Order of two Bloch levels at Γ in a tetragonal lattice with space group P4₂mc

A particle in the infinite continuum has H = −∇² + V, with

V = −0.3 C₁ − 0.3 C₂ − 0.3 C₃
C₁ = cos x + cos y
C₂ = cos x cos z − cos y cos z
C₃ = cos x sin 2z + cos y sin 2z

The coordinates are the phases bᵢ·r of the cell's reciprocal basis, so ∇² = ∂x² + ∂y² + 0.75∂z², with energies in units of ħ²b₁²/2m. Reciprocal vectors G = (h, j, l) have integer entries, and |G|² = h² + j² + 0.75l².

At Bloch vector k = (0, 0, 0), sector A is even under (x, y, z) → (x, −y, z), and odd under (−x, y, z). Sector B is even under (−x, y, z) and (−y, −x, z + π). Bound their lowest levels, E_A and E_B, and Δ = E_B − E_A.

Bounds and percentage ranges are rounded outwards (lower limits down, upper ones up). Percentages and bounds on Δ come from the printed numbers.

Term by term V ≥ −(0.3×2 + 0.3×2 + 0.3×2) = −1.8, and subdividing the cell proves V ≥ v = −1.21.

Sector A has symmetrized waves of kinetic energy 1, 1.75, 1.75, …, of which 15 are needed.

function | kinetic energy t | mean square
f₁ = sin x | 1 | 1/2
f₂ = sin x cos z | 1.75 | 1/4
f₃ = sin x cos y | 2 | 1/4
f₄ = sin x cos y cos z | 2.75 | 1/8
f₅ = sin 2x | 4 | 1/2
f₆ = sin x sin 2z | 4 | 1/4
f₇ = sin 2x cos z | 4.75 | 1/4
f₈ = sin 2x cos y | 5 | 1/4
f₉ = sin x cos 2y | 5 | 1/4
f₁₀ = sin x cos y sin 2z | 5 | 1/8
f₁₁ = sin 2x cos y cos z | 5.75 | 1/8
f₁₂ = sin x cos 2y cos z | 5.75 | 1/8
f₁₃ = sin 2x sin 2z | 7 | 1/4
f₁₄ = sin 2x cos y sin 2z | 8 | 1/8
f₁₅ = sin x cos 2y sin 2z | 8 | 1/8

C₁f₁ = f₃ + (1/2) f₅
C₂f₁ = −f₄ + (1/2) f₇
C₃f₁ = f₁₀ + (1/2) f₁₃
Vf₁ = −0.3 f₃ + 0.3 f₄ − 0.15 f₅ − 0.15 f₇ − 0.3 f₁₀ − 0.15 f₁₃
C₁f₃ = (1/2) f₁ + (1/2) f₈ + (1/2) f₉
C₂f₃ = −(1/2) f₂ + (1/2) f₁₁ − (1/2) f₁₂
C₃f₃ = (1/2) f₆ + (1/2) f₁₄ + (1/2) f₁₅
Vf₃ = −0.15 f₁ + 0.15 f₂ − 0.15 f₆ − 0.15 f₈ − 0.15 f₉ − 0.15 f₁₁ + 0.15 f₁₂ − 0.15 f₁₄ − 0.15 f₁₅

So f₁ has energy θ = 1, and squared couplings (after normalization) w₃ = 0.3²/2 = 0.045, w₄ = 0.3²/4 = 0.0225, w₅ = 0.15² = 0.0225, w₇ = 0.15²/2 = 0.01125, w₁₀ = 0.3²/4 = 0.0225 and w₁₃ = 0.15²/2 = 0.01125. Orthogonal to f₁ and f₃, H ≥ t + v ≥ 1.75 − 1.21 = 0.54. So E = 0.523 is a lower bound if the Schur complement of H − E on f₁ and f₃ is nonnegative. Each other function lowers that by at most the product of its couplings over t + v − E, which leaves 1/2 × [[a, b], [b, c]], with
a = 0.477 − 0.0225/1.017 − 0.0225/2.267 − 0.01125/3.017 − 0.0225/3.267 − 0.01125/5.267 ≥ 0.4321
c = 0.7385 − 0.01125/0.017 − 0.01125/2.267 − 0.0225/3.267 − 0.01125/4.017 − 0.01125/6.267 ≥ 0.0602
b = −0.15
As a > 0 and ac ≥ b², E_A ≥ 0.523. From above, f₁ + u f₃ has energy (1 − 0.3 u + u²)/(1 + 0.5 u²), and u = 0.29 gives E_A ≤ 0.957.

Sector B starts at t = 0, 1, 1.75, …, of which ten are needed.

function | t | mean square
g₁ = 1 | 0 | 1
g₂ = cos x + cos y | 1 | 1
g₃ = cos x cos z − cos y cos z | 1.75 | 1/2
g₄ = cos x cos y | 2 | 1/4
g₅ = sin 2z | 3 | 1/2
g₆ = cos 2x + cos 2y | 4 | 1
g₇ = cos x sin 2z + cos y sin 2z | 4 | 1/2
g₈ = cos 2x cos z − cos 2y cos z | 4.75 | 1/2
g₉ = cos x cos y sin 2z | 5 | 1/8
g₁₀ = cos 2x sin 2z + cos 2y sin 2z | 7 | 1/2

C₁g₁ = g₂
C₂g₁ = g₃
C₃g₁ = g₇
Vg₁ = −0.3 g₂ − 0.3 g₃ − 0.3 g₇
C₁g₂ = g₁ + 2 g₄ + (1/2) g₆
C₂g₂ = (1/2) g₈
C₃g₂ = g₅ + 2 g₉ + (1/2) g₁₀
Vg₂ = −0.3 g₁ − 0.6 g₄ − 0.3 g₅ − 0.15 g₆ − 0.15 g₈ − 0.6 g₉ − 0.15 g₁₀

Here θ = 0, and w₂ = 0.3² = 0.09, w₃ = 0.3²/2 = 0.045 and w₇ = 0.3²/2 = 0.045. Keeping g₁ and g₂, with E = −0.167 below 1.75 − 1.21:
a = 0.167 − 0.045/0.707 − 0.045/2.957 ≥ 0.0881
c = 1.167 − 0.09/0.957 − 0.045/1.957 − 0.0225/2.957 − 0.01125/3.707 − 0.045/3.957 − 0.01125/5.957 ≥ 1.026
b = −0.3
As a > 0 and ac ≥ b², E_B ≥ −0.167. From above, g₁ + u g₂ has energy (−0.6 u + u²)/(1 + u²), and u = 0.28 gives E_B ≤ −0.083.

So far −1.124 ≤ Δ ≤ −0.606, which already puts B lower. Now let P project on a sector's n functions of least kinetic energy, listed above or not. Ritz's upper bound ignores the rest. Schur's lower bound keeps the couplings to them, but lowers V to −1.21 among them. Aronszajn's lowers W = V + 1.21 ≥ 0 to WP(PWP)⁻¹PW, and also bounds the second level, which Temple's inequality needs.

sector | n | Ritz (upper) | Schur | Aronszajn | Temple | (upper − best lower)/splitting | time
A | 1 | 1.00 | 0.53 | 0.53 | no bound | 45% | 4 ms
A | 3 | 1.00 | 0.62 | 0.67 | −0.69 | 32% | 4 ms
A | 9 | 0.936 | 0.919 | 0.920 | 0.862 | 1.5% | 4 ms
A | 21 | 0.92435 | 0.92386 | 0.92387 | 0.92000 | 0.046% | 5 ms
A | 49 | 0.923952 | 0.923938 | 0.923938 | 0.923730 | 0.0013% | 11 ms
B | 1 | 0.00 | −0.45 | −0.39 | −1.28 | 37% | 4 ms
B | 4 | −0.105 | −0.129 | −0.127 | −0.182 | 2.1% | 8 ms
B | 10 | −0.1203 | −0.1228 | −0.1227 | −0.1295 | 0.23% | 5 ms
B | 24 | −0.122159 | −0.122195 | −0.122195 | −0.122516 | 0.0034% | 6 ms
B | 56 | −0.12219137 | −0.12219175 | −0.12219174 | −0.12219695 | 3.5×10⁻⁵% | 10 ms

Hence −1.04614374 ≤ Δ ≤ −1.04612937, and B is lower. Among all the levels at this k (uncertified), E_A is shared by bands 4 and 5 and E_B is band 1.

First-order perturbation theory gives Δ = −1. Second order gives 1 − 0.045/1 − 0.0225/1.75 − 0.0225/3 − 0.01125/3.75 − 0.0225/4 − 0.01125/6 ≈ 0.924143 for A, which is provably too high, by 0.018% to 0.020% of |Δ|. For B it gives 0 − 0.09/1 − 0.045/1.75 − 0.045/4 ≈ −0.126964, which is provably too low, by about 0.46% of |Δ|.

Against E_B ≈ −0.122192, at n = 10 the Ritz value, −0.120356, is 0.001836 too high and the Schur bound, −0.122720, is 0.000528 too low. The omitted part of the state has mean kinetic energy 5.2 and mean potential −0.1 (uncertified), where the bound assumes −1.21. Giving every omitted function the least of their kinetic energies, 4.75, makes the Schur bound −0.123044, which multiplies its error by 1.6. Using the floor −1.8 instead makes the Schur bound −0.123137, which multiplies its error by 1.8.